Barta bounds for the 2sσ level of ClNa²⁷⁺ at R = 0.6

An electron in ℝ³ has H = −½Δ − 17/r_A − 11/r_B in atomic units, with A and B fixed 0.6 apart. With ξ = (r_A+r_B)/0.6 and η = (r_B−r_A)/0.6, 2sσ is f(ξ)g(η), where f has one node and g has no node. We enclose its energy E without any integral.

Bounds are rounded outwards (lower ones down, upper ones up). Gaps come from the printed bounds.

For E = −(50/9)p², 2r_Ar_B(H−E) acts on fg as the sum of
X = −(ξ²−1)∂² − 2ξ∂ + p²(ξ²−1) − 16.8ξ and Y = −(1−η²)∂² + 2η∂ + p²(1−η²) − 3.6η.
X's second eigenvalue α and Y's lowest β grow with p and cancel at 2sσ, so α + β ≥ 0 at some p proves E ≥ −(50/9)p². Barta's inequality, applied between the nodes, keeps them within the ranges of Xf/f and Yg/g for trial functions with the right numbers of nodes. These ratios have poles unless Xf and Yg vanish at the nodes.

From below, take p = 3.05, t = (ξ−1)/(ξ+1) in [0,1), and f = (ξ+1)^(1.76) e^(−3.05ξ)h(t). Then Xf/f has the term (6.1×2.76 − 16.8)ξ ≥ 0.036, and the rest is −12.496 − 3.098t − [t(1−t)²h″ + (1 − 10.68t − 2.52t²)h′]/h. Put h = (t−0.092)exp(∫v dt) with v ≈ 0.026, which makes Xf vanish at 0.092. That makes the rest
−1.652 − 0.207t + 0.015t² − 0.0007t³,
which runs from −1.652 at t = 0 to −1.845 at 1. Adding the ξ term's 0.036, α ≥ −1.81.
Put g = exp(∫v dη) with v = 1.87 + 0.98η. Then Yg/g = 9.303 − 3.6η − 9.303η² − (1−η²)(4.477 + 3.665η + 0.960η²) + 2η(1.87 + 0.98η)
= 4.826 − 3.525η − 3.826η² + 3.665η³ + 0.960η⁴,
whose turning and end values are 1.820 at η = −1, 5.452 at −0.33, 1.815 at 0.84 and 2.100 at 1. So β ≥ 1.81, α + β ≥ 0, and E ≥ −(50/9)(3.05)² ≥ −51.7. Here and below, coefficients are shown rounded, but each step and value uses the exact ones.

From above, take p = 3.005, and f = (ξ+1)^(1.795) e^(−3.005ξ)h(t). Then Xf/f has the term (6.01×2.795 − 16.8)ξ ≤ −0.00205, and the rest is −12.5830 − 3.2220t − [t(1−t)²h″ + (1 − 10.43t − 2.59t²)h′]/h. Put h = (t−0.0943)exp(∫v dt) with v = ℓ + (t−0.0943)(−0.002), where ℓ ≈ 0.0425 has the least degree that makes Xf vanish at 0.0943. That makes the rest
−2.0212 − 0.0181t − 0.0035t² − 0.0014t³ + 0.0002t⁴ − (4×10⁻⁶)t⁵,
which runs from −2.0212 at t = 0 to −2.0440 at 1. Adding the ξ term's −0.00205, α ≤ −2.023.
Put g = exp(∫v dη) with v = 2.686 + 0.114η. Then Yg/g = 9.0300 − 3.6η − 9.0300η² − (1−η²)(7.3286 + 0.6124η + 0.0130η²) + 2η(2.686 + 0.114η)
= 1.7014 + 1.1596η − 1.4864η² + 0.6124η³ + 0.0130η⁴,
whose turning and end values are −1.5440 at η = −1, 1.9980 at 0.69, 1.9959 at 0.88 and 2.0000 at 1. So β ≤ 2.000, α + β ≤ −0.023, and E ≤ −(50/9)(3.005)² ≤ −50.16.

At p = 3.05, α's floor −1.81 becomes −11.74 with the node 0.092 at 0.082 and −3.36 with the node 0.092 at 0.102. At p = 3.05, β's floor 1.81 becomes −1.64 without the coefficient 1.87 and −0.14 without the coefficient 0.98. Without (ξ+1)^(1.76), Xf/f would fall like −10.7ξ and give no bound.

Tuning p, the nodes and the polynomials in the two exponents, of the listed degrees in t and η, gives these bounds on E. It starts from a fit to the finite-difference results below. The slack is how far the floors lie under α and β at the true p.
degrees | lower | upper | gap/(−E) | slack under α, β | time
1, 0 | −75.7 | −34.6 | 82% | 0.0005, 6 | 60 ms
1, 1 | −58.4 | −50.1 | 17% | 0.0005, 2 | 60 ms
2, 2 | −51.09 | −50.25 | 1.7% | 2×10⁻⁵, 0.2 | 70 ms
2, 3 | −50.41 | −50.27 | 0.28% | 2×10⁻⁵, 0.04 | 70 ms
3, 4 | −50.304 | −50.281 | 0.046% | <10⁻⁶, 0.006 | 80 ms
4, 6 | −50.2860 | −50.2846 | 0.0028% | <10⁻⁶, 0.0003 | 0.1 s
5, 8 | −50.28526 | −50.28492 | 0.00068% | <10⁻⁶, 6×10⁻⁵ | 0.2 s

Finite differences, uncertified, give E ≈ −50.2851 and α = −β ≈ −1.997, with f vanishing at t ≈ 0.094. At degree 2, the best Yg/g touches its floor at −1.00 (weight 0.07) and 0.84 (weight 0.93), the weights being the Lagrange multipliers of the search for the highest floor. As a distribution these have ⟨η⟩ = 0.71 and ⟨η²⟩ = 0.73, against the true 0.82 and 0.70.